Casimir inequalities for the spin-½ Heisenberg J₁–J₃ chain

Each site n ∈ ℤ has a spin Sₙ of length ½ (ħ = 1), and

H = Σₙ [Sₙ·Sₙ₊₁ + Sₙ·Sₙ₊₃].

Bound the ground-state energy per site, e, in exact rationals by adding angular momenta.

Bounds and percentage ranges are rounded outwards (lower ends down, upper ends up), but a fraction's decimal after ≈ is rounded to the nearest. The gap and percentages come from the printed bounds.

Averaged over n, let x = ⟨Sₙ·Sₙ₊₁⟩ and y = ⟨Sₙ·Sₙ₊₃⟩, so that e = x + y. A block here is two groups of spins, with one coupling inside each and one between them. The pairs in a group of total length A add up to [A(A + 1) − Σs(s + 1)]/2, and groups of lengths A ≥ B have a scalar product in [−B(A + 1), AB]. A block's lowest level is a linear inequality on the means, and a linear program combines these.

Single bonds give x ≥ −3/4 and y ≥ −3/4, so e ≥ −3/4 − 3/4 = −3/2 = −1.5.

Blocks of three spins:
- S₁·(S₂ + S₄) ≥ −½×(1 + 1), so x + y ≥ −1 (the last optimum had −3/2).
Then e = (x + y) ≥ −1. An optimal point is x = −1/2, y = −1/2.

Blocks of four spins:
- S₂·(S₁ + S₃ + S₅) ≥ −½×(3/2 + 1), so 2x + y ≥ −5/4 (was −3/2).
- S₄·(S₁ + S₃ + S₇) ≥ −½×(3/2 + 1), so x + 2y ≥ −5/4 (was −3/2).
Then e = (1/3)(2x + y) + (1/3)(x + 2y) ≥ −5/12 − 5/12 = −5/6 ≈ −0.8333. An optimal point is x = −5/12, y = −5/12.

Blocks of five spins:
- S₄·(S₁ + S₃ + S₅ + S₇) ≥ −½×(2 + 1), so x + y ≥ −3/4 (was −5/6).
Then e = (x + y) ≥ −3/4 = −0.75. An optimal point is x = −1/2, y = −1/4. Such blocks of six gain nothing in x and y alone.

All two-group blocks of up to six among seven consecutive spins, with 6 unknowns, stay at −3/4.

From above, take products of blocks in which two groups at full length are coupled to their least total spin. The projection theorem gives the moments, and a bond between blocks has their product. Periods of 1, 2, 3, 4 and 6 sites were searched.
- Single spins, repeated every two sites: point S₁ up and S₂ down. Then x = −1/4 and y = −1/4, so e ≤ −1/2 = −0.5.
- Pairs: nothing lower was found.
- Up to four spins, repeated every six sites: couple S₂ + S₄ + S₆ (spin 3/2) with S₅ to total spin 1, pointing down, so that, for example, ⟨S₂·S₅⟩ = −5/12, ⟨Sᶻ₂⟩ = −5/12 and ⟨Sᶻ₅⟩ = 1/4; point S₁, S₃ up. Then x = (−4×5/24 − 2×5/12)/6 = −5/18 and y = (−4×5/24 − 5/12 − 5/48)/6 = −65/288, so e ≤ −145/288 ≈ −0.5035.

Numerically, weighted clusters of 13 spins certify e ≥ −0.712 (6 s), and a matrix-product state of bond dimension 32 certifies e ≤ −0.690 (0.7 s). The gap between the rational bounds −3/4 and −145/288 is 0.247, about 36% of |e| ≈ 0.690. By the numerical bounds, the rational lower bound's own error is 15 to 25% of that gap.

The matrix-product state has x = −0.364 and y = −0.327 (uncertified).

With coupling J on the y bonds, e = x + Jy. Other blocks then matter too:
- S₂·(S₁ + S₃) ≥ −½×(1 + 1), so x ≥ −1/2.
- S₄·(S₁ + S₇) ≥ −½×(1 + 1), so y ≥ −1/2.

J | optimal x, y | e ≥
0 to 1 | −1/2, −1/4 | −1/2 − (1/4)J
1 to 4 | −1/4, −1/2 | −1/4 − (1/2)J